Slicing a valley into transverse oscillators

(a) A particle in two dimensions has H = −∇² + V with V = x⁴ + (x² + 1)²(y − x/4)² (ħ²/2m = 1). E₀ is its lowest energy. Bound E₀ from below by solving for y at fixed x, and from above by a trial state.
(b) As in (a), with V = 2x⁴ + (x² + 1)²(y − x/4)².

Bounds are rounded outwards (lower ones down, upper ones up). Gaps and percentages come from the rounded numbers as printed.

(a) At fixed x the y oscillator has energy at least x² + 1. So E₀ is at least the lowest level of a particle on the line, for which now V = x⁴ + x² + 1. Its ground state is even, so work on x > 0. For real W(x), integrating ‖ψ′ + Wψ‖² by parts gives H = A†A + U, with A = d/dx + W and U = V + W′ − W² (W(0) = 0 leaves no boundary term). As A†A ≥ 0, E₀ ≥ inf U, and a number lies under U if the difference can be written with no negative term.

With W = ax, U = x⁴ + (1 − a²)x² + a + 1, and inf U is largest near a = 1.33. For W = 4x/3,
  W′ = 4/3 and W² = 16x²/9
  U = x⁴ − 7x²/9 + 7/3
  U − 13/6 = x⁴ − 7x²/9 + 1/6 = (x² − 7/18)² + 5/324 ≥ 0
so E₀ ≥ 13/6 > 2.166.

With W = bx² + ax, U = (1 − b²)x⁴ − 2abx³ + (1 − a²)x² + 2bx + a + 1, and inf U is largest near a = 1.31 and b = 0.267. For W = x²/4 + 13x/10,
  W′ = x/2 + 13/10 and W² = x⁴/16 + 13x³/20 + 169x²/100
  U = 15x⁴/16 − 13x³/20 − 69x²/100 + x/2 + 23/10
  U − 23/10 = 15x⁴/16 − 13x³/20 − 69x²/100 + x/2 = x(x − 4/5)²(15x/16 + 29/40) + (1/8)x(x − 13/25)² + 11x/5000 ≥ 0
so E₀ ≥ 23/10 = 2.3.

Upper bound, in the plane. Under ψ², let x and y − κx/4 be independent Gaussians with variances α and β, and means 0. The Gaussian has ⟨H⟩ = 1/(4α) + 1/(4β) + κ²/(64β) + 3α² + β(3α² + 2α + 1) + (1 − κ)²(15α³/16 + 3α²/8 + α/16), and α = 3/10, β = 2/5 and κ = 3/5 give E₀ ≤ 5/6 + 5/8 + 9/640 + 27/100 + 187/250 + 249/20000 < 2.503.

So 2.300 ≤ E₀ ≤ 2.503, a gap of 8.3% of the zero-point energy. Numerically (uncertified) E₀ ≈ 2.4463. On the same scale the lower bounds 2.166 and 2.300 miss it by 11% and 6.0%, and the upper by 2.3%. The problem on the line has its level near 2.3924, so slicing causes 37% of the best lower bound's miss.

(b) At fixed x the y oscillator has energy at least x² + 1. So E₀ is at least the lowest level of a particle on the line, for which now V = 2x⁴ + x² + 1.

With W = ax, U = 2x⁴ + (1 − a²)x² + a + 1, and inf U is largest near a = 1.52. For W = 3x/2,
  W′ = 3/2 and W² = 9x²/4
  U = 2x⁴ − 5x²/4 + 5/2
  U − 23/10 = 2x⁴ − 5x²/4 + 1/5 = 2(x² − 5/16)² + 3/640 ≥ 0
so E₀ ≥ 23/10 = 2.3.

With W = bx² + ax, U = (2 − b²)x⁴ − 2abx³ + (1 − a²)x² + 2bx + a + 1, and inf U is largest near a = 1.49 and b = 0.416. For W = x²/3 + 3x/2,
  W′ = 2x/3 + 3/2 and W² = x⁴/9 + x³ + 9x²/4
  U = 17x⁴/9 − x³ − 5x²/4 + 2x/3 + 5/2
  U − 1229/500 = 17x⁴/9 − x³ − 5x²/4 + 2x/3 + 21/500 = (x − 7/10)²(17x²/9 + 74x/45 + 227/3150) + (86/1575)(x − 7/20)² ≥ 0
so E₀ ≥ 1229/500 = 2.458.

Upper bound, in the plane. The Gaussian has ⟨H⟩ = 1/(4α) + 1/(4β) + κ²/(64β) + 6α² + β(3α² + 2α + 1) + (1 − κ)²(15α³/16 + 3α²/8 + α/16), and α = 1/4, β = 3/8 and κ = 5/8 give E₀ ≤ 1 + 2/3 + 25/1536 + 3/8 + 81/128 + 495/65536 < 2.699.

So 2.458 ≤ E₀ ≤ 2.699, a gap of 9.1% of the zero-point energy. Numerically (uncertified) E₀ ≈ 2.6531. On the same scale the lower bounds 2.300 and 2.458 miss it by 13% and 7.4%, and the upper by 1.7%. The problem on the line has its level near 2.6075, so slicing causes 23% of the best lower bound's miss.